A ground-state bootstrap for a spin-½ chain with XXZ and ZZ terms

Each site n ∈ ℤ has a spin ½, with Pauli matrices Xₙ, Yₙ, Zₙ, and

H = Σₙ [XₙXₙ₊₁Zₙ₊₂ − 2 ZₙZₙ₊₁].

Without a trial state, bound ⟨XₙXₙ₊₁Zₙ₊₂⟩ and the energy per site, e, in every translation-invariant ground state.

Bounds are rounded outwards (lower ones down, upper ones up). Widths and percentages come from the printed bounds.

A ground state is stationary and no local operator A can lower its energy, so ⟨[H, A]⟩ = 0 and ⟨A†[H, A]⟩ ≥ 0. Here

[H, Xₙ] = 2i(−2Zₙ₋₁Yₙ − 2YₙZₙ₊₁ + Xₙ₋₂Xₙ₋₁Yₙ),
[H, Yₙ] = 2i(2Zₙ₋₁Xₙ + 2XₙZₙ₊₁ − Xₙ₋₂Xₙ₋₁Xₙ + Xₙ₋₁ZₙZₙ₊₁ + ZₙXₙ₊₁Zₙ₊₂),
[H, Zₙ] = 2i(−Xₙ₋₁YₙZₙ₊₁ − YₙXₙ₊₁Zₙ₊₂).

A semidefinite program over locally translation-invariant density matrices on four spins gives only ⟨XₙXₙ₊₁Zₙ₊₂⟩ ≥ −0.708. Each line adds one equation, or the real part of one inequality, rescaled and with its strings translated to the origin. It was picked for its gain and brevity, from up to 12 violated ones tried at that step. Its value at the previous optimum and the program's new bound follow. Any last steps that gained almost nothing are left out.
- A = X₂ + iZ₁Y₂: ⟨4Z₁Z₂ − 2Z₁Z₃ − X₁X₂Z₃⟩ ≥ 2 (was 0.71), and still ⟨XₙXₙ₊₁Zₙ₊₂⟩ ≥ −0.708.
- A = X₁Y₂: ⟨Z₁Z₂ − X₁X₃ + 2X₁X₂Z₃ − 2Z₁Y₂Y₃ + X₁X₂Y₃Y₄ + X₁Z₂X₃Z₄⟩ = 0 (was −2.22), and now ⟨XₙXₙ₊₁Zₙ₊₂⟩ ≥ −0.656.

Starting afresh from ⟨XₙXₙ₊₁Zₙ₊₂⟩ ≤ 0.708:
- A = Y₁ − iX₁Z₂: ⟨4Z₁Z₂ − 2Z₁Z₃ − 3X₁X₂Z₃ − Y₁Y₂Z₃ + X₁X₂Z₄⟩ ≥ 2 (was −2.12), and now ⟨XₙXₙ₊₁Zₙ₊₂⟩ ≤ 0.321.
- A = Z₁ + Z₂: ⟨2X₁X₂Z₃ − Y₁Y₂Z₃⟩ ≤ 0 (was 1.22), and now ⟨XₙXₙ₊₁Zₙ₊₂⟩ ≤ 0.046.
- A = X₁X₂ − Y₁Y₂: ⟨4Z₁Z₂ + 4Z₁Z₃ − 2X₁X₂Z₃ − X₁X₂Z₄⟩ ≥ 0 (was −1.50), and now ⟨XₙXₙ₊₁Zₙ₊₂⟩ ≤ 0.039.
- A = Z₁ − Z₂: ⟨2X₁X₂Z₃ + Y₁Y₂Z₃⟩ ≤ 0 (was 0.15), and now ⟨XₙXₙ₊₁Zₙ₊₂⟩ ≤ 0.001.

Starting afresh from e ≤ 2.225:
- A = X₂ + iZ₁Y₂: ⟨4Z₁Z₂ − 2Z₁Z₃ − X₁X₂Z₃⟩ ≥ 2 (was −5.67), and now e ≤ 0.001.
- A = X₁X₂ − Y₁Y₂: ⟨4Z₁Z₂ + 4Z₁Z₃ − 2X₁X₂Z₃ − X₁X₂Z₄⟩ ≥ 0 (was −4.00), and now e ≤ −0.636.
- A = X₁ + iY₁Z₂: ⟨4Z₁Z₂ − 2Z₁Z₃ − 2X₁X₂Z₃ + X₁X₂Z₄⟩ ≥ 2 (was 1.61), and now e ≤ −0.666.

The state may be averaged over complex conjugation and over the Pauli strings that commute with H, which settles many equations. With the remaining ones that fit the window (for single strings A within it), and the inequalities of all A on k adjacent spins, the bounds are as follows. Widths are those of e, relative to the estimate |e| ≈ 2.11661 from the trial state below.

spins | k | equations | ⟨XₙXₙ₊₁Zₙ₊₂⟩ | e | width / |e| | time
3 | 1 | 0 | −1 to 0.001 | −2.237 to 0.001 | 106% | 0.06 s
4 | 2 | 2 | −0.642 to −0.091 | −2.225 to −0.817 | 67% | 0.1 s
5 | 3 | 6 | −0.456 to −0.208 | −2.1181 to −1.343 | 37% | 0.3 s
6 | 4 | 29 | −0.382 to −0.217 | −2.1181 to −1.624 | 23% | 6 s

A matrix-product state of bond dimension 16 has ⟨XₙXₙ₊₁Zₙ₊₂⟩ = −0.2187 and proves e ≤ −2.11661. On six spins:

conditions | ⟨XₙXₙ₊₁Zₙ₊₂⟩
equations only | −0.518 to 0.518
equations, k = 1 | −0.518 to 0.001
equations, k = 2 | −0.475 to −0.098
equations, k = 3 | −0.416 to −0.211
equations, k = 4 | −0.382 to −0.217
e ≤ −2.11661 only | −0.246 to −0.200
equations, k = 4, e ≤ −2.11661 | −0.2242 to −0.2182

The interval from commutators, of width 0.165, is 3.6 times wider than the one from the trial energy, of width 0.046. On six spins positivity alone gives e ≥ −2.1181, and commutators add nothing to these digits. Without a trial state, the best bounds are −0.382 ≤ ⟨XₙXₙ₊₁Zₙ₊₂⟩ ≤ −0.217 and −2.1181 ≤ e ≤ −1.624. They come from the first table's row for six spins. The programs' certificates are not printed.